How low can the lattice energy of rigid-ion NaZnN be, over all crystal structures?

Ions are modelled as classical hard spheres with central point charges: Na⁺ of radius 1 Å, Zn²⁺ of radius 0.6 Å and N³⁻ of radius 1.45 Å. Two ions that don't overlap have the energy Z_i Z_j/r, with r in Å, so the unit is e²/(4πε₀ Å), about 14.4 eV. The radii only define a model, which needn't reproduce a real compound. Bound E₀, the infimum of the Ewald energy per formula unit over all periodic arrangements with the composition NaZnN, at any density and with any cell.

Bounds are rounded outwards (lower ones down, upper ones up), and the separate crystals' energies up. Gaps come from the printed bounds, as does the final percentage saved, which is rounded up.

Onsager spreads each charge over its ion's surface. By Newton's theorem no pair energy changes, and the total with the self-energies Z²/(2R) is a nonnegative field energy. So E₀ ≥ −(1/1 + 4/0.6 + 9/1.45)/2 ≈ −(1 + 6.6667 + 6.2069)/2 ≥ −6.94. Shells of like sign may overlap, since that only lowers their repulsion. So the cations' shells can grow by δ if the anions' shrink by δ. The best δ solves 1/(1 + δ)² + 4/(0.6 + δ)² = 9/(1.45 − δ)², and δ = 0.25 gives E₀ ≥ −(1/1.25 + 4/0.85 + 9/1.2)/2 ≈ −(0.8 + 4.7059 + 7.5)/2 ≥ −6.51.

The contact distances are Na–Na 2, Na–Zn 1.6, Na–N 2.45, Zn–Zn 1.2, Zn–N 2.05, N–N 2.9, and the radius ratios are 0.69 and 0.41. Each structure type (or its antitype) below has its free parameters tuned within a range and is shrunk until ions touch. Only the nearest shells are listed.
type | N around Na | N around Zn | touching, to 0.5% | volume (Å³) | E, at most
PbFCl (c/a = 1.4) | 1 at 2.45, 1 at 2.72 | 4 at 2.05, 8 at 4.22 | Na–N, Zn–N | 35.3 | −5.366
half-Heusler | 4 at 2.45, 12 at 4.69 | 4 at 2.45, 12 at 4.69 | Na–N | 45.3 | −4.781
The first is P4/nmm (origin choice 1) with a = 3.694 and c/a = 1.4, N at (0, 1/2, 0.172), Zn at (0, 0, 0), Na at (0, 1/2, 0.646). Separate crystals, (1/3) Na₃N (BiF₃ type, −3.909 each) + (1/3) Zn₃N₂ (corundum type, −12.201 each), give −5.370, which is lower.
The PbFCl type lies 1.144 above the better smearing bound. No shells overlap in it, so all of that is field energy.

More generally, replace each pair energy by a smooth h_ij(r) that is no larger beyond contact. If the matrix of Fourier transforms ĥ_ij(k) is positive semidefinite, the sum of h over all pairs and self-pairs is a sum of squares over k, so E₀ ≥ −[h_NaNa(0) + h_ZnZn(0) + h_NN(0)]/2. A semidefinite program takes h_ij as a Gaussian-smoothed pair energy plus a polynomial in r² times a Gaussian, and interval arithmetic verifies it. Its dual is the relaxed optimum, a set of neighbour shells (uncertified, and counted only above 0.02 neighbours) that no crystal need have. Gaps are relative to the best lattice energy found.
method | N touching Na | N touching Zn | h_NaNa(0), h_ZnZn(0), h_NN(0) | lower bound | gap | seconds (per Gaussian width)
ionic radii | – | – | 1.000, 6.667, 6.207 | −6.94 | 29% | –
shifted radii | – | – | 0.800, 4.706, 7.500 | −6.51 | 21% | –
degree 3 | 2.54 | 7.92 | 0.726, 4.078, 7.109 | −5.957 | 11% | 0.7
degree 7 | 2.47 | 7.25 | 0.709, 4.129, 6.827 | −5.833 | 8.6% | 1.1
degree 15 | 2.46 | 7.15 | 0.707, 4.133, 6.802 | −5.821 | 8.4% | 3.2
degree 23 | 2.46 | 7.15 | 0.707, 4.132, 6.802 | −5.821 | 8.4% | 5.6
So −5.821 ≤ E₀ ≤ −5.370.

nearest shells | relaxed optimum | PbFCl type
Na around Na | 5.67 at 6.35, 5.19 at 7.02 | 4 at 3.02, 4 at 3.69
Zn around Na | 3.12 at 2.75, 5.88 at 4.04 | 4 at 2.60, 4 at 3.82
N around Na | 2.46 at 2.45, 6.12 at 4.40 | 1 at 2.45, 1 at 2.72
Zn around Zn | 8.14 at 2.25, 16.6 at 3.54 | 4 at 2.61, 4 at 3.69
N around Zn | 7.15 at 2.05, 18.6 at 3.88 | 4 at 2.05, 8 at 4.22
N around N | 11.9 at 3.05, 6.87 at 4.32 | 4 at 3.16, 4 at 3.69
Without the hard cores between like charges, the gap grows by less than a hundredth of itself.

So forming NaZnN from the separate crystals above can save at most 8.4% of their lattice energy.